Quantum free energy of a tilted double well at T = 1/3

With ħ and Boltzmann's constant 1, H = p²/2 + V on the whole line, and V = x⁴ − x² + (1/2)x. Bound F = −T ln Z, where Z = tr e^(−H/T).

Bounds are rounded outwards (lower ones down, upper ones up), and the gaps between them come from the printed numbers, unless stated otherwise.

Take a Gaussian state centred at −2/9 with variances 1/3 in x and 7/9 in p. By Wick, ⟨x⁴⟩ = 2851/6561 and ⟨x²⟩ = 31/81, so ⟨H⟩ = 7/18 + 2851/6561 − 31/81 − 1/9 = 4325/13122. The variances' product is (n + ½)² = 7/27, and that Bose occupation n gives the entropy S = (n + 1)ln(n + 1) − n ln n ≈ 0.0523. Any state has ⟨H⟩ − TS ≥ F (Gibbs–Bogoliubov), so F ≤ 0.3122.

Oscillator states |n⟩ of frequency 13/8 about −1/4 have ⟨H⟩ ≈ 0.56805n² + 0.99593n + 0.31437, whose lowest values are 0.314, 1.878, 4.578, 8.415, 13.387. By Peierls's inequality their Boltzmann factors sum to at most Z, so all those with n ≤ 39 together give F ≤ 0.3114.

From below, V = (1/2)x² + (1/2)x − 9/16 + P with P = (x² − 3/4)² ≥ 0. Dropping P lowers every level, and leaves a harmonic well with floor −11/16 at −1/2 and ω² = 1. The floor plus T ln(2 sinh(ω/2T)), about −0.68750 + 0.48298, gives F ≥ −0.2046.

Golden–Thompson, tr e^(A+B) ≤ tr e^A e^B, puts F above its classical value: Z ≤ √(T/2π) ∫e^(−V/T). The first factor is 0.2303, and interval arithmetic puts the integral at most 5.102, so F ≥ −0.0538. Keeping ω²(x + 2/5)²/2 with the kinetic energy, for ω = 6/5, Mehler's kernel gives Z ≤ √(ω/(2π sinh(ω/T))) ∫exp((κ(x + 2/5)² − V)/T) with κ = ω²/2 − Tω tanh(ω/2T) ≈ 0.3413. The first factor is 0.1022, and with κ unrounded the integral is at most 7.278, so F ≥ 0.0986.

Jensen's inequality for paths about their centroid (Feynman–Hibbs) smears V with variance 1/(12T) = 1/4 into x⁴ + (1/2)x² + (1/2)x − 1/16. The same formula then bounds Z from below, with an integral of at least 1.5146, so F ≤ 0.3511. Binding paths to their centroid with frequency ω = 5/3 (Feynman–Kleinert) cuts the variance to v = (T/ω²)(u coth u − 1) ≈ 0.1840702, where u = ω/2T, and adds T ln(sinh u/u) − ω²v/2 ≈ 0.038947. The potential is then about x⁴ + 0.1044x² + 0.5x − 0.04348. Unrounded, it gives an integral of at least 1.8058, so F ≤ 0.2925.

Another split, picked for its gap in a larger basis, is V = (7/3)x² + (1/2)x − 25/9 + P with P = (x² − 5/3)². Now keep P, and let Π project on the harmonic well's lowest states. The levels of ΠHΠ bound F from above. Replacing P by the smaller PΠ(ΠPΠ)⁻¹ΠP (Bazley–Fox) bounds it from below, and changes only finitely many harmonic levels, so the rest sum exactly. Gaps are relative to the estimated mean energy above V's minimum, Δ ≈ 0.919.
states | F ≥ | F ≤ | gap/Δ | time
2 | 0.223 | 0.385 | 18% | <0.01 s
4 | 0.255 | 0.272 | 1.8% | <0.01 s
6 | 0.2595 | 0.2611 | 0.17% | <0.01 s
8 | 0.25966 | 0.26022 | 0.061% | <0.01 s
12 | 0.2597547 | 0.2597633 | 0.00094% | <0.01 s
16 | 0.2597557 | 0.2597563 | 6.5×10⁻⁵% | <0.01 s
With 8 states the first levels lie in [0.2652, 0.2658], [1.627, 1.629], [3.65, 3.67], [6.03, 6.09], [8.70, 8.84]. With the first split, 12 states would leave an unrounded gap of 0.19% of Δ.

These are the bounds on F over a range of temperatures, with each simple method's parameters chosen anew.
T | harmonic: F ≥ | classical: F ≥ | Mehler: F ≥ | 16 states | Gaussian: F ≤ | Peierls: F ≤ | Hibbs: F ≤ | Kleinert: F ≤
4/3 | −0.916 | −0.380 | −0.305 | [−0.234, −0.233] | −0.106 | −0.138 | −0.225 | −0.228
2/3 | −0.340 | −0.031 | 0.073 | [0.180, 0.181] | 0.255 | 0.249 | 0.210 | 0.196
1/3 | −0.205 | −0.054 | 0.098 | [0.259, 0.260] | 0.313 | 0.312 | 0.352 | 0.293
1/6 | −0.188 | −0.201 | 0.029 | [0.265, 0.266] | 0.315 | 0.315 | 0.641 | 0.310
1/12 | −0.188 | −0.353 | −0.046 | [0.265, 0.266] | 0.315 | 0.315 | 2.291 | 0.313